A moment bootstrap for the t–J model on the simple cubic lattice at n = 1/2

Spin-½ electrons move on an infinite three-dimensional lattice, and the operators c are projected so that no site is doubly occupied. The bond vectors, in the lattice basis, are (1,0,0), (0,1,0), (0,0,1). Each site has six bonds.

  H = Σ_bonds [−t T_ij + J(S_i·S_j − (1/4) n_i n_j)],

with T_ij = Σ_σ (c†_iσ c_jσ + h.c.), n_i = n_i↑ + n_i↓ and S_i the spin at i. Here t = 1 and J = 0.4. There are n = 1/2 electrons per site, and e is the ground-state energy per site. Which families of operators raise the lower bound on e most?

Bounds on e are rounded outwards (lower ones down, upper ones up), and a tiny safety margin can shift even round values. Gaps and percentages come from the rounded bounds.

For any operators O_a, the matrix ⟨O_a† O_b⟩ is positive semidefinite. The expectation values (moments) of a ground state averaged over the symmetries of H obey this. So the least energy of all symmetric moments that do, and that have the given density, is a lower bound, which a sum of squares certifies. Sites are named by position, so 100 is the site at (1,0,0). The equation of motion
  [c↑(111), H] = −[c↑(011) + c↑(101) + c↑(110) + c↑(112) + c↑(121) + c↑(211)] − 0.1 [n(011) + n(101) + n(110) + n(112) + n(121) + n(211)] c↑(111) + 0.2([S(011) + S(101) + S(110) + S(112) + S(121) + S(211)]·σ c(111))↑ + 0.5 n(111) [c↑(011) + c↑(101) + c↑(110) + c↑(112) + c↑(121) + c↑(211)] − (S(111)·σ [c(011) + c(101) + c(110) + c(112) + c(121) + c(211)])↑
suggests which O to try, with σ the Pauli matrices.

Positive density matrices on single bonds, kept throughout, give e ≥ −3.0001. At that optimum the amplitudes g = ⟨c†_i↑ c_j↑⟩ around a site have Σg² = 6 × 0.250² ≈ 0.375, above Pauli's limit ⟨n↑⟩(1 − ⟨n↑⟩) = 0.250 × 0.750 ≈ 0.188. Operators are taken from windows: those of radius 0 to 2, counted in bonds, around the sites 000 001 010 hold 3, 16 and 47 sites. Taking as O every c_i and c†_i in the largest window gives −1.7758. That optimum has Σg² = 6 × 0.1225² ≈ 0.090. The site is empty, spin up or spin down with probabilities 0.500, 0.250 and 0.250, and Cauchy–Schwarz limits Σg² to 0.500 × 0.250 ≈ 0.125. With windows of radius 0, 1 and 2 this bound is −3.0001, −1.8743 and −1.7758.

Upper bounds come from trial states. Uncorrelated sites, filled at random, have energy −0.075. A Fermi sea with one fixed spin direction on each site (a net spin of 0.25 per site) gives e ≤ −1.0014. Separate rods holding 2/3 of the bonds, in matrix-product states of bond dimension 50, give e ≤ −0.9504. A gap is the distance from a lower bound to −1.0014, relative to the energy −0.075 + 1.0014 = 0.9264 gained over the uncorrelated sites.

Each round now tries every remaining family and keeps the best. One-site operators fill the window of radius 2, and the others that of radius 1, which has 22 bonds. Here a pair i, j is a bond; l is two bonds from i; ñ_i = n_i − 2/3. Adjoints and all spin components are included. The 5-site ρ is the density matrix of the sites 000 001 010 011 100. A ground state also has ⟨[H, O]⟩ = 0, which is tried for number-conserving O of low degree whose equation needs no new moments. Each entry is the rise of the rounded lower bound, in percent of the distance 0.7744 from −1.7758 to the upper bound, and 0 stands for anything under 0.05.
family | new moments at first | round 1 | round 2 | round 3
{n_i, S_i, c†_i c_j} | 139 | 4.7 | 0.6 | 0.6
c_i c_j | 32 | 0 | 0 | 0
ñ_i c_j | 86 | 16.9 | 0.8 | 1.3
S_i c_j | 129 | 52.7 | kept | kept
S_i S_j | 45 | 4.1 | 0 | 0
S_i c_l | 398 | 0.9 | 1.1 | kept
S_i S_l | 148 | 0 | 0 | 0
5-site ρ | 240 | 21.7 | 0.1 | 0.4
⟨[H, O]⟩ = 0 | 0 | no equations | no equations | no equations
Most of what 5-site ρ offered in round 1 is also supplied by S_i c_j. Most of what ñ_i c_j offered in round 1 is also supplied by S_i c_j.

In the ladder each row adds to those above it. The last columns are some uncertified means at one optimum. Sums and limits use their unrounded values.
added | moments | largest matrix | seconds for this solve alone | lower bound | gap | T_ij | S_i·S_j | n_i n_j | Σg² | its Cauchy–Schwarz limit
bonds only | 4 | 2 | <0.1 | −3.0001 | 216% | 1.000 | 0.000 | 0.000 | 0.375 | 0.125
c_i | 24 | 47 | <0.1 | −1.7758 | 84% | 0.490 | −0.191 | 0.255 | 0.090 | 0.125
S_i c_j | 153 | 91 | 0.3 | −1.3675 | 40% | 0.410 | −0.048 | 0.272 | 0.063 | 0.125
S_i c_l | 786 | 183 | 10 | −1.3587 | 39% | 0.407 | −0.046 | 0.279 | 0.062 | 0.125
ñ_i c_j | 1058 | 227 | 14 | −1.3489 | 38% | 0.409 | −0.047 | 0.214 | 0.063 | 0.125
all the others at once | 1748 | 227 | 20 | −1.3481 | 37% | 0.409 | −0.046 | 0.214 | 0.063 | 0.125
A spin with six neighbours has Σ_j S_i·S_j ≥ −2. In the row 'c_i', a site holds a spin with probability 0.500, which allows −1.000, yet the sum is −1.148. The later rows respect this to 0.01.

From the bound −1.3489 after round 3, leaving out c_i costs 0.4325; S_i c_j costs 0.2951; S_i c_l costs 0.0125; ñ_i c_j costs 0.0098.

The gap 0.3467 of the best bound splits among the terms of H by the difference of their uncertified means:
term | coefficient per site | mean in the bound | in the best trial state | part of the gap
T_ij | −3 | 0.4095 | 0.3338 | 0.227
S_i·S_j | 1.2 | −0.0461 | 0.0555 | 0.122
n_i n_j | −0.3 | 0.2144 | 0.2221 | −0.002

Result: −1.3481 ≤ e ≤ −1.0014, a gap of 37%.